Raising a lower bound with batches of operators: 6 electrons in 7 orbitals of borole with its B–H6 bond stretched to 2.40 Å

Borole (C₄H₅B, SMILES B1C=CC=C1, with its heavy atoms numbered from the left), with its B–H6 bond stretched from 1.17 to 2.40 Å. Bond lengths in Å: B–C5 1.58; C5–H10 1.08. We keep 6 electrons in 7 localized RHF/6-31G* orbitals, and freeze the other 28. Filled in the mean field: 1 = σ(C5–H10), 2 = σ(B–C5), 3 = σ(B–H6). Empty: 4 = p(B), 5 = σ*(B–C5), 6 = σ*(C5–H10), 7 = σ*(B–H6).

Let a_p and b_p remove an up and a down electron from orbital p, and E_pq = a_p†a_q + b_p†b_q. Then H = Σ h_pq E_pq + ½ Σ (pq|rs) (E_pq E_rs − δ_qr E_ps) is defined by these rounded integrals, with h_pq = h_qp and (pq|rs) = (qp|rs) = (rs|pq). Any others are set to zero. That can drop small repulsion integrals. With that and the rounding, this H is only a model of the active space. Energies are in millihartree.
h11 = −2505, h22 = −2622, h33 = −1587, h44 = −1662, h55 = −1687, h66 = −1596, h77 = −1550, h12 = −130, h13 = 4, h15 = 59, h16 = −213, h17 = 12, h23 = −15, h25 = 155, h26 = −34, h27 = 22, h35 = −94, h36 = −8, h37 = −198, h56 = 71, h57 = −119, h67 = −16
(11|11) = 698, (11|22) = 399, (11|33) = 169, (11|44) = 239, (11|55) = 393, (11|66) = 652, (11|77) = 194, (22|22) = 668, (22|33) = 246, (22|44) = 410, (22|55) = 588, (22|66) = 408, (22|77) = 319, (33|33) = 434, (33|44) = 288, (33|55) = 257, (33|66) = 167, (33|77) = 423, (44|44) = 475, (44|55) = 414, (44|66) = 239, (44|77) = 364, (55|55) = 566, (55|66) = 403, (55|77) = 332, (66|66) = 661, (66|77) = 193, (77|77) = 466
(12|12) = 16, (15|15) = 18, (16|16) = 158, (23|23) = 7, (24|24) = 27, (25|25) = 130, (26|26) = 20, (27|27) = 17, (34|34) = 17, (35|35) = 12, (37|37) = 147, (45|45) = 32, (47|47) = 25, (56|56) = 20, (57|57) = 21
(11|12) = 19, (11|13) = −8, (11|16) = 8, (11|17) = −15, (11|23) = −8, (11|25) = −100, (11|26) = 27, (11|27) = −14, (11|35) = 25, (11|37) = 37, (11|57) = 13, (22|12) = 10, (22|15) = −28, (22|16) = 97, (22|23) = −11, (22|25) = −42, (22|26) = −9, (22|27) = −29, (22|35) = 36, (22|37) = 91, (33|15) = −10, (33|16) = 13, (33|23) = 10, (33|25) = 39, (33|27) = 21, (33|35) = −12, (33|37) = −48, (33|57) = 8, (44|15) = −19, (44|16) = 37, (44|23) = 11, (44|25) = 70, (44|26) = −10, (44|35) = 9, (44|37) = 108, (44|57) = −12, (55|12) = 6, (55|15) = −20, (55|16) = 98, (55|23) = −7, (55|25) = −35, (55|26) = −9, (55|27) = −21, (55|35) = 29, (55|37) = 95, (55|56) = 7, (66|12) = 13, (66|13) = −7, (66|15) = 6, (66|16) = −7, (66|17) = −13, (66|23) = −11, (66|25) = −108, (66|26) = 20, (66|27) = −16, (66|35) = 26, (66|37) = 37, (66|56) = 8, (66|57) = 12, (77|15) = −15, (77|16) = 22, (77|23) = 12, (77|25) = 60, (77|27) = 18, (77|35) = −7, (77|37) = 7
(12|15) = −13, (12|16) = 10, (12|25) = −12, (12|26) = 15, (12|56) = −13, (12|57) = 6, (15|26) = −11, (15|37) = −6, (15|56) = 16, (16|23) = −7, (16|25) = −43, (16|26) = −6, (16|27) = −9, (16|35) = 7, (16|37) = 10, (16|56) = 9, (17|25) = 6, (23|25) = 17, (23|27) = 10, (23|37) = 11, (23|57) = 7, (24|34) = 13, (24|45) = 28, (24|47) = 12, (25|27) = 12, (25|35) = −8, (25|37) = 25, (25|56) = −9, (25|57) = −9, (26|56) = −17, (27|57) = 13, (34|45) = 12, (34|47) = 20, (35|37) = 11, (35|57) = 12, (37|57) = −10, (45|47) = 10

E₀ is the lowest energy of this finite-basis H for 6 electrons with total spin 0. ⟨H⟩ is linear in the moments γ_pq = ⟨E_pq⟩ and Γ(pq|rs) = ⟨E_pq E_rs⟩ − δ_qr γ_ps, the spin-free one- and two-electron reduced density matrices (RDMs). As H is real, we can take the state to be real, with γ_pq = γ_qp and Γ(pq|rs) = Γ(rs|pq) = Γ(qp|sr). Minimizing ⟨H⟩ over all values of the moments that meet a chosen set of necessary conditions is a semidefinite program, and gives a lower bound (the variational 2-RDM method, or bootstrap).

Our operators are the excitations E_pq, the triplet excitations M_pq = √6 b_p†a_q, the singlet pairs S_pq = b_q a_p + b_p a_q, the triplet pairs T_pq = √6 a_q a_p, the hole pairs S† and T†, and c_p = √2 a_p and c†. The square roots only clear fractions. Averaging a state over all directions of its spin leaves γ and Γ unchanged, so we always do so, for trial states too. Then γ and Γ determine the averages of our operators' products, through ⟨a_p†a_q⟩ = γ_pq/2, ⟨a_p†b_r†b_s a_q⟩ = [2Γ(pq|rs) + Γ(ps|rq)]/6 and ⟨a_p†a_r†a_s a_q⟩ = [Γ(pq|rs) − Γ(ps|rq)]/6, and the same with a and b exchanged.

The N-representability conditions that we impose are:
- Sum rules, two for the number of electrons and one for the total spin: Σ γ_pp = 6, Σ_r Γ(pq|rr) = 5γ_pq and Σ_r Γ(pr|rq) = −γ_pq.
- The square O†O has ⟨O†O⟩ ≥ 0 for every real combination O of the operators in a chosen basis, so that their moment matrix ⟨A†B⟩ is positive semidefinite. It has a block for each type of operator, and the constant 1 counts as type E. Complete blocks give the P (S, T), Q (S†, T†) and G (E, M) conditions.

For a cubic operator O, the three-body terms cancel in the anticommutator {O†, O} = O†O + OO†, which we take as its square. So ⟨{O†, O}⟩ ≥ 0 is one more condition on the same moments (Erdahl). Cubic operators in the basis get blocks of their own, with entries ⟨{A†, B}⟩. The blocks Ec and Ma hold the products E_pq c_r (spin 1/2) and M_pq a_r (spin 3/2), and if complete they give the T2 condition. Sc and Ta hold S_pq c_r (spin 1/2) and T_pq a_r (spin 3/2), and give T1. Not all are independent, as S_pq c_r + S_qr c_p + S_rp c_q = 0.

This H is small enough to diagonalize, so we do that first. To make a trial state, we take the main kets of the exact lowest state, and optimize and round their amplitudes. This trial state, which we don't normalize, gives an upper bound. In its kets, pq creates the singlet pair a_p†b_q† + a_q†b_p†, and pp creates a_p†b_p†.
ψ = 1000|11 22 33⟩ − 303|11 22 77⟩ − 86|22 33 66⟩ − 72|11 33 55⟩ + 45|11 22 37⟩ − 41|11 22 57⟩ + 26|22 66 77⟩ + 21|11 55 77⟩ + 20|16 25 33⟩ + 19|11 23 44⟩ − 18|11 33 44⟩ − 13|11 25 37⟩ − 11|11 22 44⟩ − 11|11 33 57⟩ + 10|11 22 35⟩ + 9|11 22 36⟩ + 9|15 22 33⟩ − 8|11 22 55⟩ − 8|11 27 44⟩ − 8|11 33 66⟩ − 8|11 33 77⟩ + 8|15 26 33⟩ − 7|11 23 55⟩ + 7|11 25 77⟩ − 7|22 33 55⟩ + 7|33 55 66⟩ − 6|11 23 77⟩ − 6|11 25 33⟩ + 6|11 44 77⟩ − 6|12 33 66⟩ − 6|16 22 37⟩ − 6|16 25 77⟩ + 6|17 22 33⟩ + 5|11 35 77⟩ + 5|15 22 37⟩ − 5|15 22 77⟩ + 5|16 27 33⟩ + 4|11 27 55⟩ − 4|16 22 35⟩ + 4|16 22 77⟩ − 4|22 37 66⟩ + 3|11 27 33⟩ − 3|11 35 44⟩ − 3|11 37 55⟩ + 3|11 66 77⟩ − 3|16 22 33⟩ − 3|17 25 33⟩ + 3|22 57 66⟩ − 2|11 22 67⟩ + 2|11 33 56⟩ + 2|11 44 57⟩ − 2|12 33 55⟩ + 2|12 66 77⟩ − 2|13 22 77⟩ − 2|15 26 77⟩ + 2|16 22 57⟩ − 2|16 23 77⟩ + 2|22 33 56⟩ + 2|22 55 77⟩ − 2|23 44 66⟩ − 2|55 66 77⟩ + |16 25 37⟩ + |25 37 66⟩ + |33 57 66⟩
Its energy is U ≈ −8493.586, and its correlation energy, counted from its first ket, is 76. The orbitals hold 1.98, 1.99, 1.82, 0.00, 0.02, 0.02 and 0.18 electrons, each rounded separately. By the gap we mean U minus the lower bound, and by a gain or loss a rise or fall of the lower bound. We also use E₀ to judge our progress and decide when to stop.

We start with every linear and quadratic operator in the basis. The bound is then −8496.65.

For a large molecule, one solve for each operator is too slow, so here we add batches of up to 6. A candidate is an operator or small group that would give its block a negative eigenvalue at the minimizer, and its square is that of the lowest eigenvector. In each round we shortlist up to 80 candidates, by cheap estimates that use ψ. Choices are made before rounding, and ties or very near ties are broken arbitrarily. Gains, losses and computed bounds follow from the rounded gaps, so a very small gain or loss shows as zero. Moments, matrix entries, weights and other diagnostics are each rounded from unrounded values, so they can disagree in the last digits, or show as zero when small. Numbers are computed in floating point unless they are called proved. Proved bounds are rounded outwards, and the windows between them come from the printed numbers, as do percentages. By the minimizer we mean the optimal moments, taken near their analytic centre if they aren't unique.

If a square averages to −v at the minimizer, forcing it up to zero should raise the bound by about kv²/2, where k is its stiffness. A new operator often gains more than that, since it allows other squares too. One extra solve gives the stiffness of every square: 1/k = gᵀ(∇²Φ)⁻¹g, where g is the gradient of that average with respect to the independent moments, and Φ = −μ Σ log det is the interior-point solver's barrier, summed over the blocks and scalar inequalities, at the central path's point with μ = gap/200.

Candidates can overlap, if they push the minimizer the same way. With C_ij = g_iᵀ(∇²Φ)⁻¹g_j, the overlap of two is C_ij/√(C_ii C_jj), and a batch's joint estimate is the maximum of w·v − wᵀCw/2 over weights w ≥ 0. We fill batches in several ways: by violation per operator, by estimate per operator, by whatever adds most to the joint estimate per operator, and by estimate within each of the two most promising blocks, if that gives a full batch that is new. To offset the factors √6, we divide the violations in blocks Ma and Ta by 1.5 before comparing them. We then solve again for each batch and keep the best. The gains of single candidates and pairs are shown only for comparison, and the pairs are mostly those with the lowest and highest overlaps.

The dual solution is a certificate: it writes ⟨H⟩ as the bound plus nonnegative terms, such as weighted squares. A term's slack is its value in ψ, so the slacks add up to the gap and show where the bound, or ψ, falls short. In a tight certificate, an operator's square can therefore have a large weight only if the operator nearly annihilates ψ. A certificate's split into squares isn't unique, so squares that we quote in different places can come from different splits.

Round 1. The gap is 3.06.
Slack in each block or other part of the certificate, leaving out any that rounds to zero: E 1.56, M 0.47, S 0.44, S† 0.27, T 0.26, T† 0.06.
Terms with most slack, taking at most one from each block: the square of E66 + 0.99 E11 + 0.39 E65 − 2.1 + … with weight 179 has 0.5; the square of M22 + 0.76 M55 − 0.2 M66 + 0.16 M25 + … with weight 43 has 0.22; the square of S44 + 0.22 S25 + 0.2 S37 + 0.17 S55 + … with weight 93 has 0.21.
The off-diagonal moments that lower the minimizer's energy most, relative to ψ, are Γ(16|16) = −0.176 (−0.170 in ψ; coefficient 158 in ⟨H⟩, counting every term with this moment), Γ(25|25) = −0.148 (−0.142 in ψ; coefficient 130 in ⟨H⟩), γ35 = 0.0179 (0.0146 in ψ; coefficient −188 in ⟨H⟩) and Γ(25|37) = −0.059 (−0.046 in ψ; coefficient 50 in ⟨H⟩).
The candidates in any of the batches:
add | lowest eigenvector of the enlarged matrix | eigenvalue −v | eigenvector's square in ψ | k | kv²/2 | gain
E71c6 | E71c6 | −0.0052 | 0.0028 | 1800 | 0.02 | 0.02
E76c1 | E76c1 | −0.0067 | 0.0025 | 1900 | 0.04 | 0.04
M23a5, M32a5, M72a3 | M32a5 + 0.1 M23a5 − 0.04 M72a3 | −0.019 | 0.0062 | 1200 | 0.22 | 0.19
M43a4 | M43a4 | −0.0012 | 0 | 15000 | 0.01 | 0.02
M71a6 | M71a6 | −0.011 | 0.0017 | 1300 | 0.08 | 0.07
S13c6 | S13c6 | −0.0058 | 0.0023 | 890 | 0.01 | 0.01
S13c6, S36c1 | 0.8 S13c6 − 0.6 S36c1 | −0.0090 | 0.0019 | 820 | 0.03 | 0.03
S26c1 | S26c1 | −0.0012 | 0.00084 | 7300 | 0.01 | 0.00
S27c5, S33c2, S57c2, S77c2 | 0.7 S57c2 − 0.6 S27c5 + 0.4 S77c2 + 0.1 S33c2 | −0.015 | 0.0068 | 890 | 0.10 | 0.11
T13a6 | T13a6 | −0.013 | 0.0012 | 1300 | 0.11 | 0.10
T25a7 | T25a7 | −0.010 | 0.0050 | 1300 | 0.07 | 0.06
Some pairs of them:
one | other | overlap | gain from both
M23a5, M32a5, M72a3 | S13c6, S36c1 | 0.70 | 0.19
M43a4 | S13c6, S36c1 | −0.13 | 0.06
M71a6 | S13c6, S36c1 | 0.88 | 0.07
M71a6 | T13a6 | 0.91 | 0.10
The batches:
filled by | candidates | sum of estimates | joint estimate | gain
most violated | T13a6; M71a6; E76c1; T25a7; S13c6; E71c6 | 0.33 | 0.10 | 0.10
highest estimates | T13a6; M71a6; M23a5, M32a5, M72a3; T25a7 | 0.48 | 0.21 | 0.19
best joint estimate | T13a6; M23a5, M32a5, M72a3; M43a4; S26c1 | 0.35 | 0.22 | 0.22
block Sc only | S27c5, S33c2, S57c2, S77c2; S13c6, S36c1 | 0.13 | 0.10 | 0.11
We keep M23a5, M32a5, M43a4, M72a3, S26c1 and T13a6. To see why M32a5 and M72a3 go together, note that M32a5|11 22 57⟩ = −M72a3|11 22 33⟩. These kets have amplitudes −41 and 1000 in ψ, so they cancel in M32a5 − 0.041 M72a3. Its square averages to 0.0049 in ψ, against 0.014 for M32a5 alone. The new certificate has M72a3 in the square of M43a4 − 0.76 M32a5 − 0.06 M23a5 + 0.03 M72a3, with weight 35, and its cross terms with M72a3 supply 5.0 of the coefficient 22 of Γ(35|37) in ⟨H⟩.

Round 2. The gap is 2.840.
The candidates in any of the batches:
add | eigenvector | −v | in ψ | k | kv²/2 | gain
M22a5 | 0.8 M32a5 + 0.6 M22a5 + 0.08 M23a5 − 0.03 M72a3 + … | −0.0031 | 0.0032 | 5800 | 0.028 | 0.042
M23a7 | 0.8 M23a7 + 0.6 M32a5 + 0.3 M43a4 + 0.1 M23a5 + … | −0.0016 | 0.0041 | 5500 | 0.007 | 0.025
M31a2 | M32a5 + 0.08 M23a5 + 0.08 M31a2 − 0.04 M72a3 + … | −0.0029 | 0.0069 | 7900 | 0.033 | 0.051
M31a6 | 0.9 M31a6 − 0.5 M32a5 − 0.04 M23a5 + … | −0.0012 | 0.0019 | 5300 | 0.004 | 0.014
M32a3 | 0.8 M32a5 + 0.5 M32a3 + 0.2 M43a4 + 0.08 M23a5 + … | −0.0034 | 0.0044 | 2500 | 0.014 | 0.034
M42a4 | 0.8 M42a4 − 0.6 M43a4 − 0.3 M32a5 − 0.03 M23a5 + … | −0.0020 | 0.00059 | 6100 | 0.012 | 0.035
M44a5 | 0.7 M32a5 − 0.5 M44a5 − 0.4 M43a4 + 0.06 M23a5 + … | −0.0011 | 0.0030 | 14000 | 0.008 | 0.032
T12a5, T12a6, T12a7 | 0.7 T12a6 − 0.7 T12a5 − 0.1 T13a6 + 0.08 T12a7 | −0.0023 | 0.00062 | 5100 | 0.013 | 0.016
T23a5, T23a7, T35a6 | 0.7 T13a6 − 0.6 T23a5 − 0.4 T23a7 − 0.08 T35a6 | −0.0047 | 0.0032 | 3500 | 0.039 | 0.045
T35a6 | T13a6 − 0.08 T35a6 | −0.0017 | 0.0031 | 3500 | 0.005 | 0.006
Some pairs of them:
one | other | overlap | gain from both
M31a2 | T35a6 | 0.48 | 0.051
M31a6 | T35a6 | −0.50 | 0.037
M32a3 | T12a5, T12a6, T12a7 | −0.06 | 0.053
M42a4 | M44a5 | 0.69 | 0.036
The batches:
filled by | candidates | sum of estimates | joint estimate | gain
most violated | M32a3; M22a5; M31a2; M42a4; T35a6; M23a7 | 0.099 | 0.079 | 0.183
highest estimates | M31a2; M22a5; M32a3; T23a5, T23a7, T35a6 | 0.114 | 0.086 | 0.163
best joint estimate | M31a2; M22a5; M32a3; M31a6; M23a7; M42a4 | 0.098 | 0.089 | 0.233
block Ma only | M31a2; M22a5; M32a3; M42a4; M44a5; M23a7 | 0.102 | 0.079 | 0.184
block Ta only | T23a5, T23a7, T35a6; T12a5, T12a6, T12a7 | 0.052 | 0.054 | 0.079
We keep M22a5, M23a7, M31a2, M31a6, M32a3 and M42a4.

Round 3. The gap is 2.607.
The candidates in any of the batches:
add | eigenvector | −v | in ψ | k | kv²/2 | gain
M12a6 | 0.9 M22a5 + 0.3 M32a5 − 0.2 M23a7 + 0.1 M12a6 + … | −0.00062 | 0.0026 | 15000 | 0.003 | 0.005
M21a2 | 0.8 M23a7 + 0.5 M21a2 + 0.3 M32a5 − 0.1 M42a4 + … | −0.0027 | 0.0045 | 450 | 0.002 | 0.001
M22a3 | 0.5 M32a3 + 0.5 M22a3 − 0.4 M23a7 + 0.4 M32a5 + … | −0.0021 | 0.0032 | 2600 | 0.006 | 0.013
M22a3, M72a5 | 0.6 M72a5 − 0.5 M22a3 − 0.4 M32a3 − 0.2 M32a5 + … | −0.0041 | 0.0031 | 3400 | 0.029 | 0.041
M32a7 | 0.8 M23a7 + 0.5 M32a5 + 0.3 M32a7 + 0.2 M32a3 + … | −0.0024 | 0.0023 | 9300 | 0.027 | 0.066
M44a7 | 0.7 M43a4 + 0.7 M44a7 − 0.05 M23a7 + … | −0.00085 | 0.000012 | 15000 | 0.005 | 0.010
M52a3 | 0.9 M23a7 + 0.2 M22a5 + 0.2 M32a3 + 0.03 M52a3 + … | −0.0026 | 0.0024 | 6500 | 0.022 | 0.040
M75a6 | 0.9 M31a6 + 0.3 M32a3 − 0.08 M23a7 − 0.05 M75a6 + … | −0.0011 | 0.0025 | 11000 | 0.007 | 0.010
M76a7 | 0.9 M31a6 − 0.2 M76a7 + 0.2 M32a3 + 0.05 M42a4 + … | −0.0014 | 0.0017 | 8300 | 0.008 | 0.012
S16c3 | 0.9 S26c1 + 0.3 S16c3 | −0.0011 | 0.0013 | 4700 | 0.003 | 0.004
S36c1 | 0.9 S26c1 − 0.5 S36c1 | −0.0017 | 0.0012 | 2100 | 0.003 | 0.005
T12a6 | 0.8 T12a6 − 0.6 T13a6 | −0.0014 | 0.00070 | 4600 | 0.005 | 0.005
T16a7, T25a6 | 0.9 T16a7 − 0.5 T25a6 + 0.1 T13a6 | −0.0011 | 0.0024 | 3600 | 0.002 | 0.003
T24a7, T34a5, T34a7 | T34a7 + 0.2 T24a7 + 0.1 T34a5 | −0.0013 | 0.00084 | 20000 | 0.017 | 0.024
Some pairs of them:
one | other | overlap | gain from both
M12a6 | M32a7 | −0.17 | 0.080
M22a3 | S36c1 | −0.09 | 0.019
M75a6 | M76a7 | 0.67 | 0.015
S16c3 | S36c1 | 0.87 | 0.005
The batches:
filled by | candidates | sum of estimates | joint estimate | gain
most violated | M21a2; M52a3; S36c1; M32a7; M22a3; S16c3 | 0.063 | 0.042 | 0.107
highest estimates | M32a7; M52a3; M22a3, M72a5; M76a7; M75a6 | 0.093 | 0.068 | 0.155
best joint estimate | M32a7; M22a3, M72a5; M44a7; M12a6; M76a7 | 0.072 | 0.081 | 0.168
block Ta only | T24a7, T34a5, T34a7; T12a6; T16a7, T25a6 | 0.024 | 0.021 | 0.035
We keep M12a6, M22a3, M32a7, M44a7, M72a5 and M76a7.

Round 4. The gap is 2.439.
The candidates in any of the batches:
add | eigenvector | −v | in ψ | k | kv²/2 | gain
M11a5 | 0.7 M32a5 − 0.5 M11a5 − 0.2 M72a5 + 0.2 M23a7 + … | −0.0024 | 0.0029 | 2200 | 0.006 | 0.010
M11a7 | 0.8 M23a7 − 0.5 M11a7 + 0.2 M32a7 − 0.2 M22a3 + … | −0.0023 | 0.0028 | 1800 | 0.005 | 0.009
M11a7, M12a5 | 0.5 M12a5 − 0.5 M23a7 + 0.4 M11a7 − 0.3 M72a5 + … | −0.0048 | 0.0041 | 1800 | 0.021 | 0.028
M12a5 | 0.6 M72a5 − 0.5 M12a5 − 0.5 M32a3 − 0.3 M22a3 + … | −0.0028 | 0.0036 | 1600 | 0.006 | 0.014
M12a7 | 0.8 M22a5 + 0.6 M32a5 − 0.2 M12a7 − 0.1 M72a5 + … | −0.0014 | 0.0032 | 9700 | 0.010 | 0.022
M21a6 | 0.7 M21a6 + 0.6 M22a5 + 0.2 M12a6 + 0.2 M31a6 + … | −0.0017 | 0.0028 | 11000 | 0.016 | 0.036
M52a3 | 0.8 M23a7 + 0.6 M22a5 + 0.1 M23a5 + 0.03 M52a3 + … | −0.0014 | 0.0026 | 10000 | 0.010 | 0.017
M55a7 | 0.5 M32a5 − 0.4 M55a7 + 0.4 M23a7 + 0.4 M22a5 + … | −0.0014 | 0.0026 | 11000 | 0.011 | 0.024
M66a7 | 0.7 M23a7 + 0.5 M66a7 + 0.2 M32a7 + 0.2 M32a5 + … | −0.0020 | 0.0029 | 1600 | 0.003 | 0.006
M73a7 | 0.6 M23a7 + 0.4 M72a5 − 0.4 M73a7 − 0.3 M22a3 + … | −0.0016 | 0.0019 | 11000 | 0.014 | 0.035
S15c6, S25c6, S56c1 | 0.8 S15c6 + 0.4 S25c6 − 0.3 S56c1 + 0.3 S26c1 | −0.0036 | 0.0022 | 6800 | 0.044 | 0.040
S16c3 | 0.9 S26c1 + 0.4 S16c3 | −0.0018 | 0.0016 | 3100 | 0.005 | 0.003
S23c1 | S26c1 − 0.012 S23c1 | −0.00053 | 0.00059 | 19000 | 0.003 | 0.001
S36c1 | 0.8 S26c1 − 0.5 S36c1 | −0.0023 | 0.0012 | 1800 | 0.005 | 0.004
Some pairs of them:
one | other | overlap | gain from both
M11a5 | M11a7 | 0.89 | 0.012
M12a5 | S23c1 | 0.04 | 0.014
M21a6 | S23c1 | −0.11 | 0.038
M66a7 | S36c1 | 0.90 | 0.007
The batches:
filled by | candidates | sum of estimates | joint estimate | gain
most violated | S36c1; M12a5; S16c3; M11a5; M11a7; M66a7 | 0.030 | 0.013 | 0.035
highest estimates | M21a6; S15c6, S25c6, S56c1; M73a7; M55a7 | 0.085 | 0.073 | 0.142
best joint estimate | M21a6; M73a7; M52a3; S15c6, S25c6, S56c1 | 0.084 | 0.078 | 0.154
block Ma only | M21a6; M73a7; M11a7, M12a5; M55a7; M12a7 | 0.072 | 0.057 | 0.152
block Sc only | S15c6, S25c6, S56c1; S16c3; S36c1; S23c1 | 0.057 | 0.049 | 0.049
We keep M21a6, M52a3, M73a7, S15c6, S25c6 and S56c1.

Round 5. The gap is 2.285.
Slack by part: E 1.04, M 0.22, S 0.23, S† 0.16, T 0.25, Ma 0.32, Sc 0.07.
Off the diagonal, the energy is lowered most by Γ(16|16) = −0.174 (−0.170 in ψ; coefficient 158 in ⟨H⟩), γ35 = 0.0177 (0.0146 in ψ; coefficient −188 in ⟨H⟩), Γ(16|22) = −0.0195 (−0.0167 in ψ; coefficient 194 in ⟨H⟩) and Γ(25|37) = −0.056 (−0.046 in ψ; coefficient 50 in ⟨H⟩).
The candidates in any of the batches:
add | eigenvector | −v | in ψ | k | kv²/2 | gain
M11a2, M51a5, M51a6 | 0.6 M51a6 + 0.5 M11a2 − 0.4 M32a5 − 0.3 M51a5 + … | −0.0039 | 0.0021 | 4200 | 0.032 | 0.064
M21a5 | 0.9 M22a5 + 0.4 M21a6 + 0.2 M12a6 + 0.1 M21a5 + … | −0.00079 | 0.0033 | 39000 | 0.012 | 0.034
M22a6 | 0.7 M21a6 + 0.5 M22a6 + 0.3 M22a5 − 0.2 M72a5 + … | −0.0035 | 0.0034 | 6000 | 0.037 | 0.083
M26a7 | 0.9 M23a7 − 0.3 M21a6 − 0.2 M22a5 + 0.014 M26a7 + … | −0.0010 | 0.0017 | 22000 | 0.011 | 0.039
M31a5 | 0.9 M32a5 + 0.3 M72a5 + 0.2 M31a5 + 0.2 M32a7 + … | −0.0020 | 0.0045 | 3700 | 0.007 | 0.018
M33a7 | 0.7 M33a7 + 0.4 M23a7 + 0.4 M73a7 + 0.3 M32a3 + … | −0.0027 | 0.0011 | 4000 | 0.015 | 0.035
M61a6 | 0.7 M61a6 − 0.6 M21a6 − 0.4 M22a5 − 0.2 M12a6 + … | −0.0014 | 0.0017 | 15000 | 0.015 | 0.032
M73a5 | 0.7 M23a7 − 0.4 M73a7 + 0.4 M32a3 − 0.08 M73a5 + … | −0.0012 | 0.0018 | 13000 | 0.009 | 0.030
S11c2 | 0.7 S56c1 − 0.5 S15c6 − 0.4 S25c6 + 0.014 S11c2 + … | −0.0011 | 0.0024 | 22000 | 0.013 | 0.028
S12c6 | 0.6 S15c6 + 0.5 S26c1 − 0.4 S12c6 − 0.3 S56c1 + … | −0.00075 | 0.0019 | 18000 | 0.005 | 0.014
S13c6 | 0.7 S15c6 − 0.5 S13c6 + 0.4 S25c6 − 0.4 S56c1 + … | −0.0012 | 0.0024 | 3200 | 0.002 | 0.006
S16c2 | 0.6 S26c1 + 0.6 S15c6 − 0.3 S56c1 + 0.3 S16c2 + … | −0.00051 | 0.0015 | 44000 | 0.006 | 0.014
S55c1 | 0.7 S15c6 + 0.5 S25c6 − 0.4 S56c1 + 0.1 S55c1 + … | −0.00069 | 0.0021 | 22000 | 0.005 | 0.012
S66c1 | 0.5 S66c1 + 0.5 S25c6 − 0.5 S56c1 + 0.4 S15c6 + … | −0.0020 | 0.0024 | 11000 | 0.022 | 0.035
S66c2 | 0.8 S56c1 − 0.4 S15c6 − 0.3 S25c6 − 0.2 S66c2 + … | −0.0023 | 0.0019 | 14000 | 0.037 | 0.052
Some pairs of them:
one | other | overlap | gain from both
M11a2, M51a5, M51a6 | M33a7 | −0.06 | 0.101
M21a5 | S55c1 | 0.06 | 0.044
S11c2 | S66c2 | 0.90 | 0.052
S12c6 | S16c2 | 0.97 | 0.014
The batches:
filled by | candidates | sum of estimates | joint estimate | gain
most violated | M22a6; S66c2; S66c1; M33a7; M31a5; S13c6 | 0.120 | 0.094 | 0.197
highest estimates | M22a6; S66c2; S66c1; M33a7; M61a6; M21a5 | 0.138 | 0.10 | 0.206
best joint estimate | M22a6; S66c2; M33a7; M11a2, M51a5, M51a6 | 0.121 | 0.12 | 0.215
block Ma only | M22a6; M33a7; M61a6; M21a5; M26a7; M73a5 | 0.099 | 0.079 | 0.252
block Sc only | S66c2; S66c1; S11c2; S16c2; S55c1; S12c6 | 0.088 | 0.044 | 0.113
We keep M21a5, M22a6, M26a7, M33a7, M61a6 and M73a5.

Round 6. The gap is 2.033.
Terms with most slack: the square of E11 + 0.99 E66 + 0.56 E16 − 1.83 + … with weight 92 has 0.27; the square of M22a5 + 0.92 M21a6 − 0.34 M61a6 − 0.33 M73a7 + … with weight 46 has 0.20.
The candidates in any of the batches:
add | eigenvector | −v | in ψ | k | kv²/2 | gain
M11a2, M51a6 | 0.7 M51a6 + 0.5 M11a2 − 0.3 M32a5 − 0.1 M22a6 + … | −0.0026 | 0.0016 | 7400 | 0.025 | 0.037
M11a6 | 0.6 M31a6 + 0.6 M11a6 − 0.3 M22a6 + 0.2 M21a5 + … | −0.0022 | 0.0021 | 4800 | 0.012 | 0.018
M12a5 | 0.6 M72a5 − 0.5 M12a5 − 0.3 M22a3 + 0.3 M22a5 + … | −0.0032 | 0.0033 | 1800 | 0.009 | 0.025
M21a2 | 0.7 M23a7 + 0.5 M21a2 − 0.3 M31a6 + 0.2 M32a5 + … | −0.0028 | 0.0021 | 680 | 0.003 | 0.007
M51a6, M62a6 | 0.8 M51a6 + 0.5 M62a6 − 0.2 M32a5 + 0.2 M72a5 + … | −0.0025 | 0.0016 | 7800 | 0.024 | 0.041
M52a5 | 0.5 M22a5 − 0.5 M23a7 − 0.5 M32a5 + 0.3 M52a5 + … | −0.0010 | 0.0030 | 22000 | 0.011 | 0.036
M52a6 | 0.8 M61a6 + 0.4 M21a6 + 0.2 M22a6 + 0.2 M52a6 + … | −0.0012 | 0.0012 | 25000 | 0.018 | 0.031
M63a7 | 0.6 M23a7 − 0.6 M63a7 − 0.4 M73a7 − 0.4 M33a7 + … | −0.0025 | 0.0021 | 2600 | 0.008 | 0.021
M65a6 | 0.8 M21a6 + 0.5 M65a6 + 0.3 M22a6 + 0.2 M22a5 + … | −0.0013 | 0.0012 | 18000 | 0.015 | 0.032
M71a2 | 0.7 M32a5 − 0.5 M72a5 − 0.3 M31a6 − 0.014 M71a2 + … | −0.00095 | 0.0022 | 25000 | 0.011 | 0.023
S11c6, S25c1 | 0.8 S11c6 + 0.4 S25c1 − 0.3 S26c1 − 0.2 S56c1 + … | −0.0018 | 0.0020 | 9800 | 0.016 | 0.018
S16c2 | 0.8 S26c1 + 0.4 S15c6 + 0.3 S16c2 + 0.2 S25c6 + … | −0.00049 | 0.00093 | 59000 | 0.007 | 0.016
S22c5 | 0.9 S26c1 + 0.4 S15c6 + 0.2 S25c6 − 0.1 S22c5 + … | −0.00034 | 0.0013 | 120000 | 0.007 | 0.011
S23c1 | 0.9 S26c1 + 0.3 S15c6 + 0.1 S25c6 − 0.01 S23c1 + … | −0.00033 | 0.00084 | 92000 | 0.005 | 0.009
S66c1 | 0.6 S66c1 + 0.5 S25c6 + 0.4 S15c6 − 0.4 S56c1 + … | −0.0018 | 0.0025 | 7800 | 0.013 | 0.015
S66c2 | 0.9 S56c1 − 0.4 S15c6 − 0.3 S25c6 − 0.2 S66c2 + … | −0.0020 | 0.0018 | 11000 | 0.022 | 0.031
Some pairs of them:
one | other | overlap | gain from both
M11a6 | S11c6, S25c1 | −0.10 | 0.042
M12a5 | M71a2 | 0.07 | 0.054
S22c5 | S23c1 | 0.74 | 0.021
S66c1 | S66c2 | 0.48 | 0.048
The batches:
filled by | candidates | sum of estimates | joint estimate | gain
most violated | M12a5; S66c2; M21a2; S66c1; M63a7; M11a6 | 0.067 | 0.049 | 0.111
highest estimates | S66c2; M52a6; M65a6; M11a2, M51a6; S66c1 | 0.093 | 0.059 | 0.132
best joint estimate | S66c2; M51a6, M62a6; M52a5; S23c1; M71a2 | 0.073 | 0.081 | 0.151
block Ma only | M52a6; M65a6; M11a2, M51a6; M11a6; M71a2 | 0.081 | 0.063 | 0.139
block Sc only | S66c2; S66c1; S11c6, S25c1; S16c2; S22c5 | 0.065 | 0.047 | 0.101
We keep M51a6, M52a5, M62a6, M71a2, S23c1 and S66c2.

Round 7. The gap is 1.882.
The candidates in any of the batches:
add | eigenvector | −v | in ψ | k | kv²/2 | gain
M11a6 | 0.7 M31a6 + 0.6 M11a6 − 0.3 M22a6 + 0.2 M21a5 + … | −0.0019 | 0.0020 | 4500 | 0.008 | 0.014
M12a5 | 0.7 M72a5 − 0.5 M12a5 − 0.4 M22a3 − 0.2 M32a5 + … | −0.0028 | 0.0030 | 2000 | 0.008 | 0.024
M25a7 | 0.7 M72a5 − 0.4 M22a5 − 0.3 M32a5 + 0.018 M25a7 + … | −0.0010 | 0.0016 | 16000 | 0.008 | 0.024
M51a3 | 0.6 M51a6 − 0.4 M23a7 + 0.3 M31a6 − 0.012 M51a3 + … | −0.00064 | 0.00087 | 46000 | 0.009 | 0.021
M52a6 | 0.7 M61a6 + 0.4 M21a6 + 0.3 M22a6 + 0.1 M52a6 + … | −0.00090 | 0.0012 | 26000 | 0.011 | 0.019
M52a7 | 0.7 M72a5 − 0.5 M52a5 + 0.2 M22a3 + 0.1 M52a7 + … | −0.0017 | 0.0020 | 10000 | 0.014 | 0.032
M61a5 | 0.7 M51a6 + 0.4 M22a5 + 0.3 M21a6 + 0.2 M61a5 + … | −0.0014 | 0.0025 | 21000 | 0.021 | 0.058
M63a7 | 0.6 M63a7 − 0.6 M23a7 + 0.4 M73a7 + 0.3 M33a7 + … | −0.0024 | 0.0019 | 2800 | 0.008 | 0.019
M71a6 | 0.7 M71a6 − 0.5 M61a6 − 0.4 M31a6 + 0.2 M51a6 + … | −0.0020 | 0.0015 | 5400 | 0.011 | 0.020
S11c5, S16c2 | 0.7 S26c1 + 0.5 S16c2 + 0.4 S15c6 − 0.4 S56c1 + … | −0.0011 | 0.00089 | 37000 | 0.022 | 0.041
S12c6 | 0.8 S26c1 − 0.5 S12c6 + 0.4 S15c6 + 0.1 S25c6 + … | −0.0011 | 0.0010 | 13000 | 0.008 | 0.017
S55c2 | 0.6 S56c1 − 0.5 S15c6 − 0.4 S26c1 + 0.2 S55c2 + … | −0.00042 | 0.0018 | 86000 | 0.008 | 0.016
S55c6 | 0.7 S56c1 − 0.6 S15c6 − 0.3 S25c6 − 0.01 S55c6 + … | −0.00067 | 0.0012 | 39000 | 0.009 | 0.019
S66c1 | 0.8 S56c1 − 0.4 S66c1 − 0.3 S15c6 − 0.3 S25c6 + … | −0.00092 | 0.0015 | 18000 | 0.008 | 0.013
Some pairs of them:
one | other | overlap | gain from both
M25a7 | S55c6 | 0.03 | 0.043
M61a5 | S66c1 | −0.22 | 0.078
S11c5, S16c2 | S12c6 | 0.80 | 0.041
S55c2 | S55c6 | 0.60 | 0.041
The batches:
filled by | candidates | sum of estimates | joint estimate | gain
most violated | M12a5; M63a7; M71a6; M11a6; M52a7; S12c6 | 0.057 | 0.048 | 0.109
highest estimates | M61a5; M52a7; S11c5, S16c2; M71a6; M52a6 | 0.079 | 0.067 | 0.182
best joint estimate | M61a5; S66c1; M52a7; M52a6; S11c5, S16c2 | 0.076 | 0.076 | 0.194
block Ma only | M61a5; M52a7; M71a6; M52a6; M51a3; M25a7 | 0.074 | 0.058 | 0.243
block Sc only | S11c5, S16c2; S55c6; S55c2; S66c1; S12c6 | 0.055 | 0.031 | 0.090
We keep M25a7, M51a3, M52a6, M52a7, M61a5 and M71a6.

Round 8. The gap is 1.639.
Slack by part: E 0.65, M 0.12, S 0.16, S† 0.07, T 0.11, Ma 0.45, Sc 0.07, Ta 0.01.
Off the diagonal, the energy is lowered most by Γ(15|22) = 0.051 (0.039 in ψ; coefficient −56 in ⟨H⟩), Γ(11|26) = −0.013 (0.000 in ψ; coefficient 54 in ⟨H⟩), Γ(11|25) = −0.0276 (−0.0308 in ψ; coefficient −200 in ⟨H⟩) and Γ(16|16) = −0.1728 (−0.1702 in ψ; coefficient 158 in ⟨H⟩).
The candidates in any of the batches:
add | eigenvector | −v | in ψ | k | kv²/2 | gain
M11a5 | 0.5 M11a5 + 0.5 M72a5 + 0.4 M31a6 − 0.4 M71a6 + … | −0.0021 | 0.0010 | 3100 | 0.007 | 0.021
M12a5 | 0.6 M12a5 − 0.5 M72a5 + 0.4 M22a3 + 0.3 M32a5 + … | −0.0033 | 0.0035 | 1700 | 0.009 | 0.021
M21a2 | 0.6 M21a2 + 0.5 M23a7 + 0.2 M21a6 − 0.2 M31a6 + … | −0.0025 | 0.0026 | 780 | 0.002 | 0.017
M31a5 | 0.9 M32a5 + 0.2 M31a5 − 0.2 M71a6 + 0.2 M32a7 + … | −0.0021 | 0.0048 | 2600 | 0.006 | 0.011
M35a7 | 0.7 M73a7 + 0.4 M33a7 + 0.3 M71a6 − 0.08 M35a7 + … | −0.0010 | 0.00061 | 21000 | 0.011 | 0.024
M51a2 | 0.7 M52a5 + 0.4 M51a6 − 0.3 M22a5 + 0.013 M51a2 + … | −0.00050 | 0.0011 | 100000 | 0.013 | 0.026
M53a5 | 0.6 M51a6 − 0.5 M53a5 + 0.3 M52a5 − 0.3 M73a7 + … | −0.0018 | 0.0013 | 18000 | 0.029 | 0.055
M61a3 | 0.9 M61a6 − 0.3 M31a6 + 0.2 M32a5 − 0.012 M61a3 + … | −0.00073 | 0.00075 | 59000 | 0.016 | 0.027
M63a6 | 0.5 M63a6 + 0.5 M51a6 − 0.4 M23a7 + 0.3 M22a3 + … | −0.0021 | 0.0022 | 2800 | 0.006 | 0.011
M65a6 | 0.5 M65a6 + 0.5 M21a6 − 0.4 M71a6 + 0.4 M22a5 + … | −0.0018 | 0.0013 | 7100 | 0.012 | 0.038
S16c7 | 0.7 S26c1 + 0.6 S56c1 − 0.3 S16c7 − 0.1 S25c6 + … | −0.00086 | 0.0013 | 6800 | 0.003 | 0.005
S55c1 | 0.6 S56c1 − 0.6 S15c6 − 0.5 S25c6 − 0.1 S55c1 + … | −0.00090 | 0.0018 | 29000 | 0.012 | 0.022
S55c2 | 0.6 S26c1 + 0.6 S15c6 − 0.4 S56c1 − 0.2 S55c2 + … | −0.00031 | 0.0016 | 100000 | 0.005 | 0.010
S55c6 | 0.7 S56c1 − 0.7 S15c6 − 0.3 S25c6 − 0.011 S55c6 + … | −0.00077 | 0.0013 | 44000 | 0.013 | 0.025
S56c7 | 0.7 S56c1 + 0.5 S26c1 − 0.3 S15c6 + 0.011 S56c7 + … | −0.00047 | 0.0014 | 23000 | 0.003 | 0.008
S66c1 | 0.7 S56c1 − 0.4 S66c1 − 0.4 S25c6 − 0.3 S15c6 + … | −0.0015 | 0.0018 | 19000 | 0.021 | 0.034
T35a6 | T13a6 − 0.04 T35a6 | −0.0010 | 0.0014 | 13000 | 0.007 | 0.009
Some pairs of them:
one | other | overlap | gain from both
M11a5 | M63a6 | 0.70 | 0.027
M11a5 | M65a6 | 0.69 | 0.050
M12a5 | M31a5 | −0.14 | 0.038
M53a5 | S55c2 | 0.04 | 0.064
The batches:
filled by | candidates | sum of estimates | joint estimate | gain
most violated | M12a5; M21a2; S66c1; M63a6; M31a5; M11a5 | 0.051 | 0.043 | 0.103
highest estimates | M53a5; S66c1; M61a3; S55c6; M51a2; S55c1 | 0.104 | 0.080 | 0.163
best joint estimate | M53a5; S66c1; M61a3; M51a2; M65a6; T35a6 | 0.098 | 0.10 | 0.169
block Ma only | M53a5; M61a3; M51a2; M65a6; M35a7; M12a5 | 0.090 | 0.085 | 0.176
block Sc only | S66c1; S55c6; S55c1; S55c2; S56c7; S16c7 | 0.057 | 0.028 | 0.096
We keep M12a5, M35a7, M51a2, M53a5, M61a3 and M65a6.

With 48 operators added, the bound is −8495.049 and the gap is 1.463. We stop here to keep the program small.

To judge what completing one block would gain, we can add up kv²/2 over the negative eigenvectors that it would have at the last minimizer:
block | lowest eigenvalue | Σ kv²/2 | gain
Ma | −0.011 | 0.34 | 0.507
Sc | −0.013 | 0.27 | 0.663
Ta | −0.0063 | 0.041 | 0.074
Completing every cubic block would leave a gap of 0.192.

Call an orbital full if it holds over 1.5 electrons in ψ, empty if under 0.5, and otherwise half-full. This is what the bound loses when a whole class of operators is taken out of the basis, leaving aside the constant and any linear operators:
block | takes electrons from | puts them into | operators | loss
Ma | empty, full | full | 12 | 0.904
Ma | full, full | full | 3 | 0.145
Ma | empty, empty | full | 3 | 0.104
Ma | empty, full | empty | 14 | 0.641
Ma | empty, empty | empty | 3 | 0.063
Ma | full, full | empty | 6 | 0.312
Sc | empty, empty, full | – | 4 | 0.015
Sc | full, full, full | – | 1 | 0.001
Sc | empty, full, full | – | 1 | 0.005
Ta | empty, full, full | – | 1 | 0.003

The sum-of-squares certificate for the conditions that we chose, rounded to rational numbers and verified in exact arithmetic, proves E₀ ≥ −8495.050. These are some of its main squares:
weight | operator | slack
499 | E16 + 0.1 E55 + 0.1 E22 + 0.09 E61 + … | 0.12
176 | E66 + 0.98 E11 + 0.29 E55 − 2.34 + … | 0.12
146 | E37 − 0.46 E33 − 0.36 E77 + 0.82 + … | 0.15
52 | M52a5 + 0.87 M51a6 + 0.23 M22a5 + 0.22 M21a6 + … | 0.08
46 | M32a5 − 0.55 M31a6 + 0.43 M22a5 + 0.34 M23a7 + … | 0.10
22 | M23a7 − 0.66 M43a4 + 0.42 M31a6 + 0.36 M33a7 + … | 0.03
The sum E33 + E77 counts the electrons in σ(B–H6) and σ*(B–H6) together, and that number fluctuates much less than its parts: its variance is 0.0058 in ψ, against 0.32 for E33 alone.
Since M32a5 takes an electron from the nearly empty σ*(B–C5), and its adjoint puts an electron into the nearly full σ(B–C5), both nearly annihilate ψ, and its square averages to only 0.014 there.
Since M31a6 takes an electron from the nearly empty σ*(C5–H10), and its adjoint puts an electron into the nearly full σ(C5–H10), both nearly annihilate ψ, and its square averages to only 0.0016 there.

With the trial state, we have proved −8495.050 ≤ E₀ ≤ −8493.585, a window of 1.465, or 1.9% of ψ's correlation energy. Our earlier diagonalization gave E₀ ≈ −8493.725, so the lower bound is off by 1.325 and the upper by 0.140.